A strict-correlation bound on the ground state of three dipoles hopping on 5 sites of a square lattice

A finite lattice model has three spin-polarized fermionic dipoles, at most one per site. The sites are A (0,0), B (1,0), C (2,0), D (0,1), E (1,1):

  A B C
  D E

The dipolar pair energy 216/r³ is rounded to w = 216, 76, 27, 19 at squared distances r² = 1, 2, 4, 5. A trap 11r² around B gives the rounded site energies v = A 11, B 0, C 11, D 22, E 11. With n_i counting the particles on site i, the Hamiltonian is Ĥ = T + Σ v_i n_i + W, where W is the total repulsion and T hops with amplitude −t = −20 along the bonds AB, AD, BC, BE, DE. E₀ is its lowest eigenvalue.

Bounds are rounded outwards (lower ones down, upper ones up). Gaps come from the printed numbers.

The pair energies are
    B   C   D   E
A 216  27 216  76
B     216  76 216
C          19  76
D             216

Upper bounds. Without hopping, the best configuration (list of occupied sites) is ACE, with repulsion 27 + 76 + 76 = 179 and site energy 33, so E₀ ≤ 212. A trial vector from diagonalizing 10 states gives E₀ ≤ 201.57, with ⟨n⟩ = A 0.98, B 0.01, C 1.00, D 0.05, E 0.96. Gaps are relative to the 10.43 that hopping gains.

Lower bounds. For any potential u, Ĥ = (T + Σ (v_i + u_i) n_i) + (W − Σ u_i n_i). The first part describes free fermions, and is at least the sum of its lowest filled levels, which are rounded down here. The second is classical, and is at least its minimum over the 10 configurations.
1. Take u = 0. The filled levels sum to −34.42 − 0.64 + 11.00 = −24.06. The classical minimum is 179, at ACE. So E₀ ≥ 154.94 (gap 447%).
2. Take u = −v, which leaves bare hopping. The filled levels sum to −42.72 − 13.25 + 0.00 = −55.97. The classical minimum is 179 + 33 = 212, at ACE. So E₀ ≥ 156.03 (gap 437%).
3. Take the mean field of the trial occupations, Σ_{j≠i} w_ij ⟨n_j⟩, rounded and shifted: u = (10, 536, 0, 336, 60). The filled levels sum to 10.15 + 19.04 + 68.87 = 98.06. The classical minimum is 311 − 872 = −561, at BCD. So E₀ ≥ −462.94 (gap 6371%).
4. Maximize over u, which is Kohn–Sham theory with the strictly correlated functional, and round: u = (197, 274, 0, 252, 197). The filled levels sum to 9.46 + 189.34 + 208.00 = 406.80. The classical minimum is 508 − 723 = −215, at ABD (tied with ACE, BCD and BDE). So E₀ ≥ 191.80 (gap 94%).

Before u is rounded, mixtures of the free ground states and of the classical minima share one density, A 0.91, B 0.09, C 1.00, D 0.09, E 0.91 (uncertified). The determinant of the filled levels is itself a trial state, with energy at most 216.9, which is worse than not hopping at all. The gap of 9.77 has two sources: the trial vector lies 5.48 above step 4's sum of levels and 4.29 above its classical minimum. Six of the vector's likeliest configurations are
configuration | repulsion W | Σu | W − Σu above its minimum | probability
ACE | 27 + 76 + 76 = 179 | 394 | 0 | 0.936
ACD | 27 + 216 + 19 = 262 | 449 | 28 | 0.036
CDE | 19 + 76 + 216 = 311 | 449 | 77 | 0.016
ABC | 216 + 27 + 216 = 459 | 471 | 203 | 0.0047
ABE | 216 + 76 + 216 = 508 | 668 | 55 | 0.0037
BCE | 216 + 216 + 76 = 508 | 471 | 252 | 0.0035

Changing the hopping, with u optimized anew and each gap relative to that hopping's gain:
t | E₀ ≥, with u = 0 | E₀ ≥, best u | E₀ ≤ | gap
5 | 194.1 | 210.42 | 211.32 | 132%
15 | 168.5 | 199.61 | 205.99 | 106%
20 | 154.9 | 191.80 | 201.57 | 94%
50 | 71.6 | 132.60 | 158.33 | 48%
100 | −68.1 | 17.97 | 54.93 | 24%
300 | −627.5 | −499.39 | −456.98 | 6.3%